Glauber dynamics of the Ising antiferromagnet on the centred square lattice

Every site of the centred square lattice (each corner site has 4 axial bonds and 4 diagonal bonds; each centre site has 4 diagonal bonds) has a spin + or −. A configuration's weight has a factor 5/6 per bond with equal spins. At rate 1 each site is redrawn given the rest. Bound the generator's least nonzero decay rate Δ, for all large periodic systems whose sides are multiples of 6 cells.

All bounds and ranges are rounded outwards (lower limits down, upper ones up). The percentage width comes from the printed bounds.

Dobrushin's bound. A one-site difference between two coupled copies heals at rate 1. It spreads to a neighbour no faster than its influence, the total variation by which it changes that neighbour's law. So Δ ≥ 1 − Σ influence. Throughout, outside neighbours are treated as independent, even if shared or adjacent, which only adds cases. A site's law, as one neighbour (the partner) changes, with one row for each value of its odds:
other neighbours | odds +:− without the partner | P(+) if the partner is +, − | influence (decimals rounded up)
corner site, axial bond (largest only):
axial +++, diagonal +++− | 3125:7776 | 15625/62281, 625/1921 | 0.0745
axial +++, diagonal ++−− | 125:216 | 625/1921, 25/61 | 0.0845
axial +++, diagonal +−−− | 5:6 | 25/61, 1/2 | 11/122
axial +++, diagonal −−−− | 6:5 | 1/2, 36/61 | 11/122
axial ++−, diagonal −−−− | 216:125 | 36/61, 1296/1921 | 0.0845
corner site, diagonal bond (largest only):
axial ++++, diagonal ++− | 3125:7776 | 15625/62281, 625/1921 | 0.0745
axial ++++, diagonal +−− | 125:216 | 625/1921, 25/61 | 0.0845
axial ++++, diagonal −−− | 5:6 | 25/61, 1/2 | 11/122
axial +++−, diagonal −−− | 6:5 | 1/2, 36/61 | 11/122
axial ++−−, diagonal −−− | 216:125 | 36/61, 1296/1921 | 0.0845
centre site, diagonal bond:
diagonal +++ | 125:216 | 625/1921, 25/61 | 0.0845
diagonal ++− | 5:6 | 25/61, 1/2 | 11/122
diagonal +−− | 6:5 | 1/2, 36/61 | 11/122
diagonal −−− | 216:125 | 36/61, 1296/1921 | 0.0845
Here weighting corner and centre sites 3:2 multiplies each term by the neighbour's weight over the site's, and 1 − max(4·11/122 + (8/3)·11/122, 6·11/122) gives Δ ≥ 73/183.

Pairs. Minus the generator is a sum H of projectors hₓ = 1 − (conditional average over site x), which commute unless adjacent, so H² ≥ H + Σ{h,h′} over bonds. Also {h,h′} ≥ −c(th + h′/t) for any t > 0, with c the two sites' maximal correlation given the rest. The largest distinct values:
bond | their odds without each other | joint weights | c²
axial | 5:6, 5:6 | [[25,36], [36,36]] | 396²/(61·72·61·72) = 121/14884
diagonal | 5:6, 5:6 | [[25,36], [36,36]] | 396²/(61·72·61·72) = 121/14884
So the largest c on each bond equals the largest influence, and this gains nothing on Dobrushin.

The coefficient of h may depend on the other sites, which h leaves alone. An exact check shows {h,h′} + ah + a′h′ ≥ 0 with these a, listed by the site's odds without its partner, for partner +, −:
corner site, axial bond: 78125:279936 → 0.072, 0.061; 279936:78125 → 0.061, 0.072; 3125:7776 → 0.096, 0.067; 7776:3125 → 0.067, 0.096; 125:216 → 0.091, 0.082; 216:125 → 0.082, 0.091; 5:6 → 0.095, 0.087; 6:5 → 0.087, 0.095
centre site, diagonal bond: 125:216 → 0.143, 0.137; 5:6 → 0.145, 0.143; 6:5 → 0.143, 0.145; 216:125 → 0.137, 0.143
corner site, diagonal bond: 78125:279936 → 0.071, 0.022; 3125:7776 → 0.056, 0.041; 125:216 → 0.064, 0.045; 5:6 → 0.058, 0.056; 6:5 → 0.056, 0.058; 216:125 → 0.045, 0.064; 7776:3125 → 0.041, 0.056; 279936:78125 → 0.022, 0.071
Over its bonds, a site's a add up, for example, to 4·0.087 + 4·0.056 = 0.572 amid axial ++++, diagonal −−−− (corner); 0.087 + 3·0.087 + 3·0.056 + 0.056 = 0.572 amid axial +++−, diagonal +−−− (corner); 2·0.087 + 2·0.087 + 2·0.056 + 2·0.056 = 0.572 amid axial ++−−, diagonal ++−− (corner); 3·0.087 + 0.087 + 0.056 + 3·0.056 = 0.572 amid axial +−−−, diagonal +++− (corner); 4·0.091 + 2·0.064 + 2·0.041 = 0.574 amid axial −−−−, diagonal ++−− (corner); 0.137 + 3·0.145 = 0.572 amid diagonal +++− (centre); 2·0.143 + 2·0.143 = 0.572 amid diagonal ++−− (centre); 3·0.145 + 0.137 = 0.572 amid diagonal +−−− (centre). The largest possible sum is 0.574, so Δ ≥ 0.426.

Clusters. A semidefinite program shares the products in H² among the bonds and the connected sets of k sites, so that each set's Σb{h,h′} + Σah is ≥ 0 for every boundary. Then Δ ≥ 1 − Σa, summed over the sets that contain a site.
k | shapes | boundary cases | Δ ≥ (each a constant) | Δ ≥ (each a depends on the neighbours) | unknowns in the latter | seconds
2 | 2 | 68 | 0.416 | 0.430 | 40 | 0.04
3 | 5 | 806 | 0.639 | 0.650 | 231 | 1
Without the positive products of non-neighbours, k = 3 gives 0.650.

Upper bound. Δ ≤ ⟨H²⟩/⟨H⟩ for any test function. Take Σεₓuₓ, with u = 1, −1 on +, − and ε having phases in multiples of π/3 whose differences have mean cosine −1 on axial bonds and 0 on diagonal bonds (averaging over the pattern's symmetric images gives every such bond that mean), of size 4:1 on corner and centre sites. With dₓ = hₓuₓ, the ratio is 1 + 2Σ_bonds Re(ε*ε′)⟨dd′⟩/Σ_sites |ε|²⟨d²⟩. Each average lies between its extremes over all boundary conditions of a surrounding patch:
patch | ⟨d²⟩ corner | ⟨d²⟩ centre | ⟨dd′⟩ axial | ⟨dd′⟩ diagonal | Δ ≤
14 sites (0.06 s) | 0.937 to 0.949 | 0.969 to 0.974 | 0.0803 to 0.0825 | 0.0833 to 0.0845 | 0.682
20 sites (0.9 s) | 0.943 to 0.948 | 0.9722 to 0.973 | 0.0812 to 0.0821 | 0.0838 to 0.0843 | 0.679
Per cell, the last is 1 + (−64·0.0812)/(16·0.948 + 0.973). So 0.650 ≤ Δ ≤ 0.679, a width of 4.3% of the upper bound.